Testing a trial state with one node for a quadratic-plus-cubic potential on the line

(a) A particle on the line has H = −d²/dx² + V with V = 4|x|³ + x²/2 (ħ²/2m = 1). E₀ < E₁ < … are its levels among odd states. Writing ψ = xf(|x|) makes f a radial function in 3 dimensions, with ∇²f = f″ + 2f′/x and weight x². Below, x stands for |x|. The state f = (x − 2/3)φ with φ = x e^(−4x) has as many nodes as the eigenfunction of E₁, and mean energy C. Prove or refute the claim E₁ ≤ C.
(b) As in (a), with V = 4|x|³ + x².

Bounds are rounded outwards (lower ones down, upper ones up), and C is rounded towards E₁. Gaps and percentages come from the rounded numbers as printed.

(a) The variational principle covers the trial state only if it is orthogonal to the exact lowest state. Here f′/φ = −4x + 14/3 − 2/(3x). Averaging over the normalized φ², ⟨xⁿ⁺¹⟩/⟨xⁿ⟩ = (n + 5)/8, so ⟨1/x²⟩ = 16/3, ⟨1/x⟩ = 2, ⟨x⟩ = 5/8, ⟨x²⟩ = 15/32, ⟨x³⟩ = 105/256, ⟨x⁴⟩ = 105/256 and ⟨x⁵⟩ = 945/2048. Then
  norm = ⟨x² − 4x/3 + 4/9⟩ = 15/32 − 5/6 + 4/9 = 23/288
  kinetic = ⟨16x² − 112x/3 + 244/9 − 56/(9x) + 4/(9x²)⟩ = 15/2 − 70/3 + 244/9 − 112/9 + 64/27 = 65/54
  potential = ⟨4x⁵ − 29x⁴/6 + 10x³/9 + 2x²/9⟩ = 945/512 − 1015/512 + 175/384 + 5/48 = 325/768
so C = (65/54 + 325/768)/(23/288) = 11245/552 > 20.3.

The harmonic potential V₀ = 64x²/9 has levels eₙ = (8/3)(4n + 3). Since
  V − V₀ + 11/4 = 4x³ − 119x²/18 + 11/4 = 4x(x − 7/6)² + (49/18)(x − 1)² + 1/36 ≥ 0
min–max gives E₁ ≥ 56/3 − 11/4 = 191/12.

A second Ritz value is always an upper bound. Take φ = x² e^(−9x/2) and the orthogonal χ = (x − 7/9)φ. Matrix elements are taken as (g, Hh) = ∫(g′h′ + Vgh). Averaging over the normalized φ², ⟨xⁿ⁺¹⟩/⟨xⁿ⟩ = (n + 7)/9, so ⟨1/x²⟩ = 27/10, ⟨1/x⟩ = 3/2, ⟨x⟩ = 7/9, ⟨x²⟩ = 56/81, ⟨x³⟩ = 56/81, ⟨x⁴⟩ = 560/729 and ⟨x⁵⟩ = 6160/6561. Then
  (φ, Hφ) = ⟨4x³ + x²/2 + 81/4 − 18/x + 4/x²⟩ = 224/81 + 28/81 + 81/4 − 27 + 54/5 = 1289/180
  (φ, Hχ) = ⟨4x⁴ − 47x³/18 − 7x²/18 + 81x/4 − 153/4 + 20/x − 28/(9x²)⟩ = 2240/729 − 1316/729 − 196/729 + 63/4 − 153/4 + 30 − 42/5 = 719/7290
  (χ, Hχ) = ⟨4x⁵ − 103x⁴/18 + 133x³/81 + 6659x²/324 − 117x/2 + 225/4 − 182/(9x) + 196/(81x²)⟩ = 24640/6561 − 28840/6561 + 7448/6561 + 93226/6561 − 91/2 + 225/4 − 91/3 + 98/15 = 72353/43740
  ‖χ‖² = ⟨x² − 14x/9 + 49/81⟩ = 56/81 − 98/81 + 49/81 = 7/81
The Ritz values solve (E − 1289/180)(E − 72353/3780) = 516961/4592700, so E₀ ≤ 49711/3780 − √((11321/1890)² + 516961/4592700) < 7.2 and E₁ ≤ 49711/3780 + √((11321/1890)² + 516961/4592700) < 19.2. That is less than C, so the claim is true here.

So 15.9 ≤ E₁ ≤ 19.2, a gap of 30% of the spacing E₁ − E₀ (10.9). Numerically (uncertified) E₁ ≈ 17.18. On the same scale the lower bound misses it by 12%, and the upper by 19%.

(b) Here f′/φ = −4x + 14/3 − 2/(3x). Averaging over the normalized φ², ⟨xⁿ⁺¹⟩/⟨xⁿ⟩ = (n + 5)/8, so ⟨1/x²⟩ = 16/3, ⟨1/x⟩ = 2, ⟨x⟩ = 5/8, ⟨x²⟩ = 15/32, ⟨x³⟩ = 105/256, ⟨x⁴⟩ = 105/256 and ⟨x⁵⟩ = 945/2048. Then
  norm = ⟨x² − 4x/3 + 4/9⟩ = 15/32 − 5/6 + 4/9 = 23/288
  kinetic = ⟨16x² − 112x/3 + 244/9 − 56/(9x) + 4/(9x²)⟩ = 15/2 − 70/3 + 244/9 − 112/9 + 64/27 = 65/54
  potential = ⟨4x⁵ − 13x⁴/3 + 4x³/9 + 4x²/9⟩ = 945/512 − 455/256 + 35/192 + 5/24 = 235/512
so C = (65/54 + 235/512)/(23/288) = 22985/1104 > 20.81.

Let ξ = P exp(−∫W dx) have one node in x > 0. States that vanish at ξ's node form a subspace of codimension one, on which Barta's argument works on each side, so E₁ ≥ inf U with U = Hξ/ξ = V + div W − W² + (2WP′ − ∇²P)/P and div W = W′ + 2W/x. W is chosen to cancel the pole, and primes mean d/dx. Take P = x − 3/4 and W = 69x/20 − 301/240. Then
  2WP′ − ∇²P = 69x/10 − 301/120 − 2/x = (69/10 + 8/(3x))(x − 3/4)
  V + div W − W² = 4x³ − 4361x²/400 + 6923x/800 + 505559/57600 − 301/(120x)
  U = 4x³ − 4361x²/400 + 6923x/800 + 902999/57600 + 19/(120x)
  x(U − 434/25) = 4x⁴ − 4361x³/400 + 6923x²/800 − 96937x/57600 + 19/120 = (x − 5/4)²[4(x − 3/20)² + 5131x/18000 + 17/1500] + 14x³/1125 + 271x²/18000 ≥ 0
so E₁ ≥ 434/25 = 17.36.

Take φ = x² e^(−5x) and the orthogonal χ = (x − 7/10)φ. Averaging over the normalized φ², ⟨xⁿ⁺¹⟩/⟨xⁿ⟩ = (n + 7)/10, so ⟨1/x²⟩ = 10/3, ⟨1/x⟩ = 5/3, ⟨x⟩ = 7/10, ⟨x²⟩ = 14/25, ⟨x³⟩ = 63/125, ⟨x⁴⟩ = 63/125 and ⟨x⁵⟩ = 693/1250. Then
  (φ, Hφ) = ⟨4x³ + x² + 25 − 20/x + 4/x²⟩ = 252/125 + 14/25 + 25 − 100/3 + 40/3 = 947/125
  (φ, Hχ) = ⟨4x⁴ − 9x³/5 − 7x²/10 + 25x − 85/2 + 20/x − 14/(5x²)⟩ = 252/125 − 567/625 − 49/125 + 35/2 − 85/2 + 100/3 − 28/3 = −177/625
  (χ, Hχ) = ⟨4x⁵ − 23x⁴/5 + 14x³/25 + 2549x²/100 − 65x + 225/4 − 91/(5x) + 49/(25x²)⟩ = 1386/625 − 1449/625 + 882/3125 + 17843/1250 − 91/2 + 225/4 − 91/3 + 98/15 = 17573/12500
  ‖χ‖² = ⟨x² − 7x/5 + 49/100⟩ = 14/25 − 49/50 + 49/100 = 7/100
The Ritz values solve (E − 947/125)(E − 17573/875) = 125316/109375, so E₀ ≤ 12101/875 − √((5472/875)² + 125316/109375) < 7.49 and E₁ ≤ 12101/875 + √((5472/875)² + 125316/109375) < 20.18. That is less than C, so the claim is true here.

So 17.36 ≤ E₁ ≤ 20.18, a gap of 25% of the spacing E₁ − E₀ (11.2). Numerically (uncertified) E₁ ≈ 17.777. On the same scale the lower bound misses it by 3.7%, and the upper by 21%.